Casimir bounds for a Heisenberg magnet on an infinite chain

Site i has spin sᵢ and spin vector Sᵢ (ħ = 1). H is the sum of h over all shifts of the site numbers. Enclose the ground-state energy per site, e₀, for
  h = S₁·S₂, with all spins 2

Giving each term its own lowest eigenvalue, e₀ ≥ −6. Larger blocks can do better, and the addition of angular momenta solves some of them. Translates of a term count as the same term.

If the spins of two groups of sites add up to p ≥ q, the scalar product of their spin vectors is at least −q(p + 1). Allowing stars (a site with some of its neighbours), write h as the sum of the left sides in
  (1/2)S₂·(S₁ + S₃) ≥ −(1/2)·2·5 = −5
The shared terms add up: (1/2)·2 = 1 for S₁·S₂. So e₀ ≥ −5.

For an upper bound, take the state, repeated every two sites, with
  S₁ᶻ = −2, S₂ᶻ = 2
A bond between separate factors of the state gives ⟨Sᵢᶻ⟩⟨Sⱼᶻ⟩. Two cells give e₀ ≤ [(−2)·2 + 2·(−2)]/2 = −4.

Hence −5 ≤ e₀ ≤ −4, a gap of 25% of the trial energy's depth below the spectrum's mean (at 0). A ring of 6 sites gives −4.861 (uncertified).